First hole band in a continuum model of twisted bilayer MoTe₂ at 4.5°, with a 5 meV bias

Take a moiré period of 4.5 nm and a mass of 0.6 mₑ, rounded so that a wave p = (h, j), in reciprocal vectors 60° apart, costs 165|p|² = 165(h² + hj + j²) meV. Summing over g = (1, 0), (−1, 1), (0, −1), and with illustrative couplings, one valley's holes see −42 Σ cos(g·r + 108°) + 2.5 in layer 1 and −42 Σ cos(g·r − 108°) − 2.5 in layer 2. Tunnelling out of layer 2 multiplies by −18 Σ exp(iq·r), over q = (−1/3, −1/3), (2/3, −1/3), (−1/3, 2/3). Bloch vector k has p = k + G + K in layer 1 and k + G − K in layer 2, with K = (1/3, 1/3). G is any reciprocal vector. With bands E₁(k) ≤ E₂(k) ≤ …, bound the first one's width W and the gap Δ = min E₂ − max E₁, and test whether the band is topological.

Bounds not marked as approximate are rounded outwards (lower ones down, upper ones up), scaled squared distances up and margins down. Percentages and bounds on W and Δ come from the printed numbers.

The potential is at least −125.8 and the tunnelling at most 54 in norm, so H ≥ 165|p|² − 179.8. Using that on the waves beyond a cutoff, in the Schur complement, gives a lower matrix to set against Ritz's. At Γ and ±K, combine each wave with its turns by 120°, which takes (1, 0) to (−1, 1), and by 240°, weighted by 1, ωᵐ and ω²ᵐ, with ω = exp(2πi/3). H conserves this rotation index m, and the waves with |p|² ≤ 1/3 give these small matrices:

k | m | layer: diagonal entry | size of coupling | lowest level ≤ | with more waves
Γ | 0 | 1: 55 + 2.5 − 42 cos 108° ≈ 70.48; 2: 55 − 2.5 − 42 cos 108° ≈ 65.48 | 36 | 31.9 | [29.3, 29.4]
Γ | 1 | 1: 55 + 2.5 − 42 cos 228° ≈ 85.60; 2: 55 − 2.5 − 42 cos 228° ≈ 80.60 | 18 | 65.0 | [49.7, 49.8]
Γ | 2 | 1: 55 + 2.5 − 42 cos 348° ≈ 16.42; 2: 55 − 2.5 − 42 cos 348° ≈ 11.42 | 18 | −4.2 | [−9.7, −9.6]
K | 0 | 1: 55 + 2.5 − 42 cos 108° ≈ 70.48; 2: −2.5 | 18√3 | −14.0 | [−28.4, −28.3]
K | 1 | 1: 55 + 2.5 − 42 cos 348° ≈ 16.42 | – | 16.5 | [2.4, 2.5]
K | 2 | 1: 55 + 2.5 − 42 cos 228° ≈ 85.603 | – | 85.7 | [67.7, 67.8]
−K | 0 | 1: 2.5; 2: 55 − 2.5 − 42 cos 108° ≈ 65.48 | 18√3 | −10.3 | [−24.2, −24.1]
−K | 1 | 2: 55 − 2.5 − 42 cos 348° ≈ 11.42 | – | 11.5 | [−2.4, −2.3]
−K | 2 | 2: 55 − 2.5 − 42 cos 228° ≈ 80.603 | – | 80.7 | [63.7, 63.8]

In the whole zone |k| ≤ 1/√3, and one lower matrix serves for all levels below 13 if the omitted waves lie higher:

waves | omitted waves at least | upper − lower for E₁ and E₂ at the corners
24 | 165(√(13/3) − 1/√3)² − 179.8 ≈ 194 | up to about 2.2
42 | 165(√(19/3) − 1/√3)² − 179.8 ≈ 441 | up to about 0.057
72 | 165(√(31/3) − 1/√3)² − 179.8 ≈ 968 | up to about 0.00020

The rotations and a mirror with complex conjugation leave 1/6 of the zone, a triangle with corners Γ = (0, 0), K′ = (2/3, −1/3) and K = (1/3, 1/3) (K′ is equivalent to −K). Cut it into cells, and let μ ≤ E₁ be the lower matrix's least eigenvalue. For any point c, μ − 165|k − c|² is concave in k, so its least value at the corners bounds the whole cell. With rounded entries, four triangles give E₁ ≥ −34.1:

corners | μ there | c | 165 × squared distance to c | least difference
Γ, (1/3, −1/6), (1/6, 1/6) | −9.7, −17.5, −20.1 | (0.23, 0.03) | 10.1, 4.8, 2.4 | −22.5
(1/6, 1/6), (1/3, −1/6), K | −20.1, −17.5, −28.4 | (0.33, 0.15) | 4.0, 16.4, 5.7 | −34.1
(1/3, −1/6), (1/2, 0), K | −17.5, −22.3, −28.4 | (0.33, 0.15) | 16.4, 4.3, 5.7 | −34.1
(1/3, −1/6), K′, (1/2, 0) | −17.5, −24.2, −22.3 | (0.58, −0.19) | 9.2, 2.6, 4.6 | −26.9

From above, freeze each cell's lowest state at its centre. Its energy is convex in k, so the corners prove E₁ ≤ −2.5:

corners | frozen state's energy there
Γ, (1/3, −1/6), (1/6, 1/6) | −2.5, −10.8, −13.1
(1/6, 1/6), (1/3, −1/6), (1/3, 1/12) | −16.9, −8.7, −21.1
(1/6, 1/6), (1/3, 1/12), K | −18.6, −21.4, −26.2
(1/3, −1/6), K′, K | −12.0, −11.0, −3.4

E₂ is bounded from below like E₁, after adding to the lower matrix a large multiple of the projector on the centre's lowest state, which has rank one. Conversely, E₁ ≤ −28.334 at K, E₁ ≥ −9.657 at Γ and E₂ ≤ −6.157 at about (0.526, −0.052), found by the bisection below, so Δ ≤ 3.500 and W ≥ 18.677. The slack is the distance to that, as a share of it. Now bisect the worst cell repeatedly, each half keeping its parent's bound if that is better. Here the corner values and distances aren't rounded.

triangles, at most | min E₁ ≥ | max E₁ ≤ | min E₂ ≥ | W ≤ | slack | time
4 | −34.0 | −2.5 | −14.1 | 31.5 | 69% | 0.2 s
16 | −28.36 | −9.52 | −6.78 | 18.84 | 0.87% | 0.9 s
64 | −28.356 | −9.656 | −6.159 | 18.700 | 0.12% | 2.9 s

So 18.677 ≤ W ≤ 18.700 and 3.497 ≤ Δ ≤ 3.500 meV. The band is isolated, with Δ/W ≥ 0.18, and has m = 2, 0 and 0 at Γ, K and −K. Up to sign, their sum is the Chern number modulo 3, so it isn't zero.

As the phase varies from its 108°, these are the lowest state's m and the least margin by which it lies below the next:

phase | Γ | K | −K
10° | 0, by 81 | 0, by 81 | 0, by 79
40° | 0, by 52 | 0, by 77 | 0, by 75
70° | 0, by 9.3 | 0, by 51 | 0, by 43
100° | 2, by 21 | 0, by 32 | 0, by 24
130° | 2, by 21 | 0, by 29 | 0, by 20
160° | 2, by 24 | 0, by 37 | 0, by 27

So bands 1 and 2 touch at Γ between 70 and 100°.